Weighted clusters for the mixed-spin (1/2, 1) Heisenberg model on the doubly decorated face-centred cubic lattice, J = (1, 1)

Spins 1/2 (A sites) and 1 (B sites) sit on the infinite face-centred cubic lattice with two extra sites in a row on every bond. Its 3D cell has 13 sites (A, B1 to B12), and B11(−1,0,−1) is B11 shifted by (−1,0,−1) cells. Each cell's 18 bonds form two symmetry classes:
class 1, J₁ = 1: A–B1, A–B2, A–B3, A–B4, A–B5, A–B6, A–B7, A–B8, A–B9, A–B10, A–B11(−1,0,−1), A–B12 (making twelve-arm stars)
class 2, J₂ = 1: B1–B2(0,1,1), B3–B11, B4–B8(1,−1,0), B5–B12(0,0,1), B6–B7(0,−1,0), B9–B10(−1,0,0) (making dimers)
H = Σ J Sᵢ·Sⱼ counts each bond once, with ħ = 1. Bound the ground-state energy per site, e.

Bounds are rounded outwards (lower ones down, upper ones up). Unless stated otherwise, gaps and percentages come from the printed numbers.

Let c₁, c₂ be the means of ⟨S·S⟩ over each class. Then e = (12/13)c₁ + (6/13)c₂. Adding angular momenta shows c₁ + c₂ ≥ −5/2 on a two-arm star (B1, A, B2(0,1,1)) and 12c₁ ≥ −13/2 on a twelve-arm star. Multiplying by 6/13 and 1/26 and summing gives e ≥ −1.4039.

Any state bounds e from above. These repeat a unit along the given cell vectors, perhaps with commuting or disjoint gates on top, so that interval arithmetic can evaluate them on the infinite lattice.
optimized unit | repeated by | e ≤
26 unentangled spins | (1,0,0) (1,−1,1) (0,1,1) | −0.7884
26 spins with 36 commuting gates exp(−iθSᶻSᶻ), one a bond, in local axes | (1,0,0) (1,−1,1) (0,1,1) | −1.0354
one 10-site and eight 2-site clusters | (1,0,0) (1,−1,1) (0,1,1) | −1.0848
one 10-site and eight 2-site clusters joined by two 3-site gates | (1,0,0) (1,−1,1) (0,1,1) | −1.0935

For Anderson's cluster bound, spread one cell's total couplings, 12 for c₁ and 6 for c₂, over the matching terms in a cluster, to make an operator W. Averaged over its symmetry copies, ⟨W⟩ = 13e in the ground state, so e ≥ λ/13 for its lowest eigenvalue λ. The weights can be tuned, and other terms added with weights that cancel over equivalent places, since neither changes that average. These are six of 32 clusters tried with tuned weights, each the best trade-off of bound and simplicity in its size range, except V, picked as a weaker contrast:
I, B1 with its two neighbours and one further site: B1, B2(0,1,1), A, B2
II, B1 with its two neighbours and two further sites: B1, B2(0,1,1), A, B9, B10
III, B1 with its two neighbours and four further sites: B1, B2(0,1,1), A, B2, B1(0,−1,−1), B9, B10
IV, B1 with its two neighbours and six further sites: B1, B2(0,1,1), A, A(0,1,1), B2, B3, B5, B7, B8
V, a class-2 bond with its two neighbours and six further sites: B1, B2(0,1,1), A, A(0,1,1), B2, B1(0,1,1), B1(0,−1,−1), B2(0,2,2), A(0,−1,−1), A(0,2,2)
VI, a class-1 bond with six of its twelve neighbours and three further sites: A, B1, B2(0,1,1), B2, A(0,1,1), B1(0,−1,−1), B3, B5, B7, B8, A(0,−1,−1)

The table has certified lower bounds on e, with the number of free weights in brackets. The gap is from a row's best bound to the best trial state's energy, relative to that energy's magnitude, 1.0935.
cluster | sites | bonds by class | equal weights | tuned weights | added pair terms | added four-site terms | gap | seconds
I | 4 | 2+1 | −1.5030 | −1.4732 (1) | none free | none free | 35% | <0.1
II | 5 | 3+1 | −1.4404 | −1.4077 (1) | none free | none free | 29% | <0.1
III | 7 | 4+2 | −1.3710 | −1.3518 (1) | −1.3344 (3) | −1.3336 (5) | 22% | 0.1
IV | 9 | 7+1 | −1.3625 | −1.3307 (3) | −1.3046 (8) | −1.3043 (10) | 19% | 0.8
V | 10 | 6+3 | −1.4423 | −1.3972 (3) | −1.3972 (11) | −1.3971 (59) | 28% | 13
VI | 11 | 8+2 | −1.3368 | −1.3072 (5) | −1.2870 (18) | not run | 18% | 20
On VI, tuned weights close 12% of the gap from −1.3368 and added pair terms 8.3%. The 9 sites of IV beat the 10 of V by 0.0928.

Number the sites of VI from 1 to 11. Each row's terms share its weight evenly.
for | terms | equal weight | mean in a ground state of that W | tuned weight
c₁ | 1–2 | 1.5 | −0.371 | 3
c₁ | 1–4 | 1.5 | −0.371 | 3
c₁ | 1–7, 1–8, 1–9, 1–10 | 6 | −0.596 | 4.6
c₁ | 3–5 | 1.5 | −0.659 | 0.7
c₁ | 6–11 | 1.5 | −0.659 | 0.7
c₂ | 2–3 | 3 | −1.786 | 3
c₂ | 4–6 | 3 | −1.786 | 3
Equal weights let c₁ be −0.659 on 3–5 but −0.371 on the equivalent 1–4. Tuning gives these two terms the weights 0.70 and 3.0, and both means become −0.517 in a mixture of the tuned W's lowest states. For total Sᶻ = 5/2, 7/2, 9/2, 11/2, 13/2, W's lowest levels are −16.9930, −16.9930, −16.9930, −14.7031, −11.6090, and no other sector goes below the least of them. With these rounded weights, interval Cholesky factorization proves W ≥ −16.9930, so e ≥ −1.3072.

That optimum still tells apart operators that the lattice makes equivalent. Added terms equalize the sets (a), (b) and (c) in turn, each the best of up to four tried, using three of the 13 further free weights.
set | added terms | mean just before its turn | weight
(a) | S·S on 4–7, 4–8, 4–9, 4–10 | 0.600 | −0.58
(a) | S·S on 7–10, 8–9 | 1.000 | 0.58
(b) | (S·S)² on 4–7, 4–8, 4–9, 4–10 | 1.076 | 0.23
(b) | (S·S)² on 7–10, 8–9 | 1.000 | −0.23
(c) | S·S on 2–7, 2–8, 2–9, 2–10 | 0.581 | −0.17
(c) | S·S on 7–8, 9–10 | 0.849 | 0.17
The seven earlier weights are now 2.51, 2.74, 5.47, 0.53, 0.75, 2.46, 3.54. With this rounding, W ≥ −16.7319, so e ≥ −1.2871, a gain of 0.0201. With unrounded weights, the three steps bring 92%, 6% and 2% of the gain. The table's −1.2870 comes from a separate certificate, with all 18 free weights tuned to seven decimals.

The best lower bound is the table's entry for VI with added pair terms, whose certificate isn't printed. So −1.2870 ≤ e ≤ −1.0935, which is 0.3051 to 0.4986 below the unentangled state's −0.7884. Diagonalizing 13 sites with periods (1,0,0) (0,1,0) (0,0,1) gives an uncertified −0.9231, which the upper bound rules out for the infinite lattice.
uncertified mean | optimum of cluster VI | best trial state | difference × coefficient in e
c₁ | −0.4973 | −0.2743 | 0.2058
c₂ | −1.7937 | −1.8207 | −0.0125
The last column adds up to 0.1933, which differs from cluster VI's gap of 0.1935 owing to rounding.

Retuning cluster IV, without added terms, at other values of J₂ gives these bounds, beside its uncertified means:
J₂ | e ≥ | c₁ | c₂
0.25 | −0.7172 | −0.57 | −1.69
0.5 | −0.9174 | −0.55 | −1.76
0.75 | −1.1228 | −0.54 | −1.79
1.25 | −1.5403 | −0.53 | −1.82
1.5 | −1.7512 | −0.52 | −1.83
2 | −2.1764 | −0.51 | −1.85
Used as a trial state at another J₂, the original ground state has energy e + ((6/13)c₂)(J₂ − 1), which can't be below that row's bound. Since e ≤ −1.0935, J₂ = 0.25 gives c₂ ≤ (−0.7172 + 1.0935)/(−9/26) ≤ −1.087.